Ising model on the NbO net, with J₁, J₂, J₃, Y and h

The infinite NbO net consists of the integer points (x, y, z) with one or two odd coordinates, with metric R² = x² + y² + z². Each site has a spin σ = ±1, and H = Σ J σᵢσⱼ + Σ Y σᵢσⱼσₖσₗ − Σ h σᵢ, counting each pair once, with couplings labelled by symmetry class. Y acts on every image of the tetrahedron (1,0,0), (0,1,0), (1,1,0), (1,0,1) (8 per site).

class | R² | example | pairs per site
1 | 1 | (1,0,0) to (1,1,0) | 2
2 | 2 | (1,0,0) to (0,1,0) | 4
3 | 3 | (1,1,0) to (0,0,1) | 4

Bound the ground-state energy per site, E₀, for (J₁, J₂, J₃, Y, h) = (−5, 1, 3, 1, 2), (3, −2, 1, 1, 14) and (4, 4, 3, −2, 46).

With spatial averages M = ⟨σ⟩, C = ⟨σᵢσⱼ⟩ and U = ⟨σᵢσⱼσₖσₗ⟩, the energy per site is E = 2J₁C₁ + 4J₂C₂ + 4J₃C₃ + 8YU − hM. An inequality that holds in every state of a small cluster can be averaged over all the cluster's symmetry images. That makes it a linear constraint on these moments in any configuration, periodic or not. Below, a, b, c, … are the values on a cluster's sites, in order, and brackets give the classes of their pairs. Each step adds a constraint that the last optimum violates, and minimizes E again. The steps were picked from a wider search, with the final certificate known.

For (−5, 1, 3, 1, 2), E = −2M − 10C₁ + 4C₂ + 12C₃ + 8U. Term by term, E ≥ −36 at the moments (M, C₁, C₂, C₃, U) = (1, 1, −1, −1, −1).
On the pair a (1,1,0), b (0,0,1) [in class 3], L₁ = ⟨(1−a)(1−b)⟩ = 1 − 2M + C₃ ≥ 0. It was −2 at the last optimum; now linear programming gives E ≥ −34 at (0, 1, −1, −1, −1).
On the right triangle a (1,0,0), b (0,1,0), c (1,1,0) [ac, bc in class 1; ab in 2], ⟨(a+b−c)²⟩ = 3 − 4C₁ + 2C₂ ≥ 1, as the sum is odd, so L₂ = 1 − 2C₁ + C₂ ≥ 0. It was −2; now E ≥ −26 at (0, 1, 1, −1, −1).
On (1,0,0), (1,1,0), (0,0,1) [ab in 1; ac in 2; bc in 3], (b+c−a)² ≥ 1 gives L₃ = 1 − C₁ − C₂ + C₃ ≥ 0. It was −2; now E ≥ −74/3 at (0, 1/3, −1/3, −1, −1).
On the tetrahedron a (1,0,0), b (0,1,0), c (1,1,0), d (1,0,1) [ac, ad, bc in 1; ab, cd in 2; bd in 3; abcd in U], ⟨(1−a)(1+b)(1−c)(1+d) + (1+a)(1−b)(1+c)(1−d)⟩ = 2 − 2C₁ − 4C₂ + 2C₃ + 2U, so L₄ = 1 − C₁ − 2C₂ + C₃ + U ≥ 0. It was −2/3; now E ≥ −122/5 at (0, 1/5, −3/5, −1, −1).
On (1,0,0), (0,1,0), (0,0,1) [all pairs in class 2], (a+b+c)² ≥ 1 gives L₅ = 1 + 3C₂ ≥ 0. It was −4/5; now E ≥ −58/3 at (0, 1/3, −1/3, −1, −1/3).
The certificate is E + 58/3 = L₁ + L₂ + 8L₄ + (19/3)L₅ + 3(1 + C₃), in which no term is negative. From above, a search of periodic cells suggests σ = −1 only where y ≡ 0 mod 2 (6-site cell). Per cell 4 of 12, 16 of 24 and 24 of 24 pairs are antiparallel, which matches the optimum, so E₀ = −58/3.
Relative to the ordering energy (a uniformly random configuration’s energy minus this one’s), 58/3, the gap went 86%, 76%, 34%, 28%, 26%, 0, and dropping one constraint reopens it to 10% (L₁), 28% (L₄) or 26% (L₅). Dropping just L₂ costs nothing. For general couplings the multipliers are h/2 on L₁, −J₁ − 4Y on L₂, 8Y on L₄, (J₁ + 4J₂ + 20Y)/3 on L₅ and (8J₃ − 16Y − h)/2 on (1 + C₃). Varying h alone, the proof holds for 0 ≤ h ≤ 8.

For (3, −2, 1, 1, 14), E = −14M + 6C₁ − 8C₂ + 4C₃ + 8U. With L₁ to L₅, E ≥ −32 at (1, −1, 1, 1, −1).
On (1,0,0), (1,1,0) [in class 1], L₆ = ⟨(1−a)(1−b)⟩ = 1 − 2M + C₁ ≥ 0. It was −2; now E ≥ −18 at (0, −1, 1, 1, −1).
On the sites of L₄, ⟨(1−a)(1+b)(1+c)(1−d) + (1+a)(1−b)(1−c)(1+d)⟩ = 2 + 2C₁ − 4C₂ − 2C₃ + 2U, so L₇ = 1 + C₁ − 2C₂ − C₃ + U ≥ 0. It was −4, but (0, −1, 0, −1, −1) still reaches −18.
On the rectangle a (0,1,0), b (1,1,0), c (0,0,1), d (1,0,1) [ab, cd in 1; ac, bd in 2; ad, bc in 3], ⟨(a+b+c+d−1)²⟩ = 5 − 8M + 4C₁ + 4C₂ + 4C₃ ≥ 1, so L₈ = 1 − 2M + C₁ + C₂ + C₃ ≥ 0. It was −1; now E ≥ −15 at (1/2, 0, 0, 0, −1).
On a (1,0,0), b (0,1,0), c (1,1,0), d (0,0,1), e (1,0,1) [ac, ae, bc, de in 1; ab, ad, bd, ce in 2; be, cd in 3], ⟨(a+b+c+d+e−2)²⟩ = 9 − 20M + 8C₁ + 8C₂ + 4C₃ ≥ 1, so L₉ = 2 − 5M + 2C₁ + 2C₂ + C₃ ≥ 0. It was −1/2; now E ≥ −14 at (1/4, −1/4, 0, −1/4, −1).
On the sites of L₄, ⟨(1−a)(1−b)(1−c)(1−d) + (1+a)(1+b)(1+c)(1+d)⟩ = 2 + 6C₁ + 4C₂ + 2C₃ + 2U, so L₁₀ = 1 + 3C₁ + 2C₂ + C₃ + U ≥ 0. It was −1; now E ≥ −68/5 at (2/5, 0, 0, 0, −1).
On a (1,0,0), b (0,1,0), c (1,1,0), d (0,0,1), e (1,0,1), add these lines, whose means follow the arrows:
  −(c + e) − 2(a + b + d) → −8M
  ac + ae + bc + de → 4C₁
  2bd + ab + ad → 4C₂
  be + cd → 2C₃
  abce + acde → 2U
Over 2⁵ states the least sum is −4, so L₁₁ = 2 − 4M + 2C₁ + 2C₂ + C₃ + U ≥ 0. It was −3/5; now E ≥ −40/3 at (1/3, −1/3, 1/3, −1/3, −1/3).
The certificate is E + 40/3 = (11/3)L₁ + (13/6)L₄ + (23/6)L₇ + (1/3)L₁₀ + (5/3)L₁₁. Take σ = −1 only at (1,0,0), (0,0,1), with periods (2,0,0), (0,2,0), (0,0,2) (6-site cell). Per cell 8 of 12, 8 of 24 and 16 of 24 pairs are antiparallel, which matches the optimum, so E₀ = −40/3.
Relative to the ordering energy, 40/3, the gap went 140%, 35%, 35%, 13%, 5.0%, 2.0%, 0, and dropping one constraint reopens it to 18% (L₄), 35% (L₇) or 2.0% (L₁₁). Dropping just L₁ or L₁₀ costs nothing. As C₃ = −1/3 + (2/3)L₁ + (1/6)L₄ − (1/6)L₇ + (1/3)L₁₀ − (1/3)L₁₁, any configuration within ε of E₀ has −1/3 − (1/5)ε ≤ C₃ ≤ −1/3 + ε.

For (4, 4, 3, −2, 46), E = −46M + 8C₁ + 16C₂ + 12C₃ − 16U. With L₁ to L₁₁, E ≥ −350/9 at (7/9, 5/9, 1/9, 5/9, 1).
On (1,0,0), (0,1,0) [in class 2], L₁₂ = ⟨(1−a)(1−b)⟩ = 1 − 2M + C₂ ≥ 0. It was −4/9; now E ≥ −38 at (1/3, 1/3, −1/3, −1/3, 1).
On the tetrahedron a (1,0,0), b (0,1,0), c (1,1,0), d (1,0,1), add:
  −2(a + b + c + d) → −8M
  ac + ad + bc → 3C₁
  ab + cd → 2C₂
  bd → C₃
  −abcd → −U
Over 2⁴ states the least sum is −3, so L₁₃ = 3 − 8M + 3C₁ + 2C₂ + C₃ − U ≥ 0. It was −2/3; now E ≥ −320/9 at (2/9, 1/3, −1/3, −5/9, 1).
On the sites of L₁₁, add:
  bd → C₂
  −(abce + acde) → −2U
Over 2⁵ states the least sum is −1, so L₁₄ = 1 + C₂ − 2U ≥ 0. It was −4/3; now E ≥ −82/3 at (1/3, 1/3, −1/3, −1/3, 1/3).
The certificate is E + 82/3 = (80/9)L₁ + (2/3)L₈ + (11/3)L₁₂ + (22/9)L₁₃ + (61/9)L₁₄. Take σ = −1 only at (0,0,1), (1,0,1), with periods (2,0,0), (0,2,0), (0,0,2) (6-site cell). Per cell 4 of 12, 16 of 24 and 16 of 24 pairs are antiparallel, which matches the optimum, so E₀ = −82/3.
Relative to the ordering energy, 82/3, the gap went 42%, 39%, 30%, 0, and dropping one constraint reopens it to 11% (L₁), 9.8% (L₁₃) or 30% (L₁₄). Dropping just L₈ or L₁₂ costs nothing. The simpler choice of σ = +1 everywhere has moments (1, 1, 1, 1, 1), so the certificate's nonzero term is L₈ = 2, and it lies (2/3)·2 = 4/3 above the lower bound.

The searches whose results were kept took 2 s.